¹²⁶Sn in the d5/2–g7/2–s1/2–d3/2–h11/2 shell model with a quadrupole force

¹²⁶Sn is modelled as 26 neutrons outside an inert ¹⁰⁰Sn core, in the finite basis of the orbits 1d5/2, 0g7/2, 2s1/2, 1d3/2 and 0h11/2 at ε = 0, 0.2, 2.4, 2.6 and 3 MeV. They interact only through the force −0.04 MeV·(r₁r₂/b²)² P₂(cos θ₁₂) between distinct nucleons, for oscillator orbitals of length b. Bound the ground-state energy E, the lowest of 61,760 levels.

Bounds are rounded outwards (lower ones down, upper ones up). Gaps come from the printed numbers, and each set of other percentages is rounded to sum to 100%, counting any unlisted rest.

Some diagonal elements of the interaction V, in MeV:
s1/2–s1/2, J = 0: 0
s1/2–d3/2, J = 1, 2: 0.224, 0.045
s1/2–h11/2, J = 5, 6: 0, 0
d3/2–d3/2, J = 0, 2: −0.242, 0.145
d3/2–h11/2, J = 4…7: −0.182, 0.098, 0.170, −0.110
h11/2–h11/2, J = 0, 2, 4, 6, 8, 10: −0.414, −0.312, −0.111, 0.107, 0.211, 0.023
Between J = 0 pairs in d5/2, g7/2, s1/2, d3/2, h11/2, V ≈ [−0.277, −0.024, −0.388, −0.085, 0; −0.024, −0.288, 0, −0.262, 0; −0.388, 0, 0, −0.317, 0; −0.085, −0.262, −0.317, −0.242, 0; 0, 0, 0, 0, −0.414].

Average over all determinants of (d5/2)⁶ (g7/2)⁸ (s1/2)² (d3/2)⁴ (h11/2)⁶. Pair counts times means of the unrounded V are 15·0.0553 for d5/2–d5/2, 48·0.0034 for d5/2–g7/2, 12·0.1120 for d5/2–s1/2, 24·0.0173 for d5/2–d3/2, 28·0.0412 for g7/2–g7/2, 32·0.0463 for g7/2–d3/2, 8·0.1120 for s1/2–d3/2, 6·0.0807 for d3/2–d3/2 and 15·0.0376 for h11/2–h11/2, with a mean of 0 for the other 137 pairs. With Σε = 34.8, this centroid gives E ≤ 42.14.

H is the sum over 325 pairs of V + (ε₁ + ε₂)/25, whose lowest eigenvalues are at least −0.651 (J = 0⁺), −0.530 (J = 2⁺), −0.363 (J = 4⁺) and −0.353 (J = 0⁺). So E ≥ 325·(−0.651) ≥ −211.58.

Minimizing ⟨H⟩ over two-body density matrices that obey necessary conditions gives a lower bound. Coupled to good angular momentum, the matrix has 160 entries. D, Q and G require ⟨O†O⟩ ≥ 0 for O = aa, a†a† and a†a, and T1 and T2 require ⟨O†O + OO†⟩ ≥ 0 for a†a†a† and a†a†a, in blocks labelled by the rank and parity of O. Where a row's optimum clearly violates a block not yet imposed, one is named.
conditions | blocks, largest size | E ≥ | gap | violated eigenvalue | time
D | 17, 9 | −211.31 | 8550% | G(1⁺): −70 | 50 ms
DQ | 34, 9 | 33.84 | 183% | G(1⁺): −2.0 | 0.1 s
DG | 37, 14 | 35.50 | 127% | Q(0⁺): −0.21 | 0.2 s
DQG | 54, 14 | 38.49 | 25% | T2(17/2⁻): −0.081 | 0.2 s
+T1 | 81, 37 | 38.55 | 23% | T2(17/2⁻): −0.085 | 1 s
+T2 | 112, 118 | 38.87 | 12% | – | 17 s
From above, Hartree–Fock (0.3 s) gives 39.72, seniority 0 (29 states, 30 ms) gives 40.35 and diagonalization in the better parity sector (31,124 states, 13 s) gives 39.21. So 38.87 ≤ E ≤ 39.21 MeV, with the lower bound from the +T2 row, whose own certificate isn't printed. Gaps to that upper bound are shares of 2.93 MeV, the trial state's gain below the centroid.

In the trial state, the DQG certificate's squares make up its gap of 0.72 MeV (G 52%, Q 48%). Of its 20 G blocks, these matter most. Listed, from unrounded values, are the lowest eigenvalue at the DQ optimum, the MeV lost if the block is dropped, its squares' value in the trial state, and the main transitions in its leading square (where that is well determined).
block | eigenvalue | loss | value | transitions
(0⁺) | 0.09 | 0.50 | 0.10 | –
(1⁺) | −2.00 | 0.49 | 0.03 | 46% g7/2→g7/2, 28% d5/2→d5/2, 24% h11/2→h11/2
(3⁺) | −2.00 | 0.14 | 0.12 | 50% s1/2→g7/2, 23% d3/2→g7/2, 12% d3/2→d3/2
(2⁺) | −2.00 | 0.077 | 0.07 | 46% s1/2→d5/2, 29% d3/2→g7/2, 18% d3/2→d5/2
(4⁻) | 0.01 | 0.0051 | 0.01 | 66% h11/2→g7/2, 32% h11/2→d5/2

The orbits' occupations (uncertified), and the number of pairs in the fullest J = 0 state, with I the total spin:
optimum | d5/2 | g7/2 | s1/2 | d3/2 | h11/2 | pairs | ⟨I²⟩
DQ | 5.83 | 7.90 | 1.00 | 2.00 | 9.26 | 8.25 | −436.2
DQG | 5.93 | 7.95 | 1.11 | 2.39 | 8.63 | 1.30 | 0.2
+T1 | 5.92 | 7.94 | 1.22 | 2.60 | 8.33 | 1.28 | 0.3
+T2 | 5.94 | 7.96 | 1.24 | 2.53 | 8.34 | 1.39 | 2.7
Hartree–Fock | 5.97 | 7.97 | 1.36 | 2.71 | 8.00 | 0.99 | 31.3
seniority 0 | 6.00 | 8.00 | 1.39 | 2.62 | 8.00 | 2.00 | 0
diagonalization | 5.96 | 7.97 | 1.37 | 2.71 | 8.00 | 1.45 | 0.0

With ⟨H⟩ ≤ 39.21 added, the last rung proves that the lowest state has, on average, 5.67 to 6.00 nucleons in d5/2, 7.69 to 8.00 in g7/2, 0.33 to 1.92 in s1/2, 1.32 to 3.43 in d3/2 and 7.74 to 9.67 in h11/2. So d3/2 holds at least 0.57 fewer than the 4 of simple filling.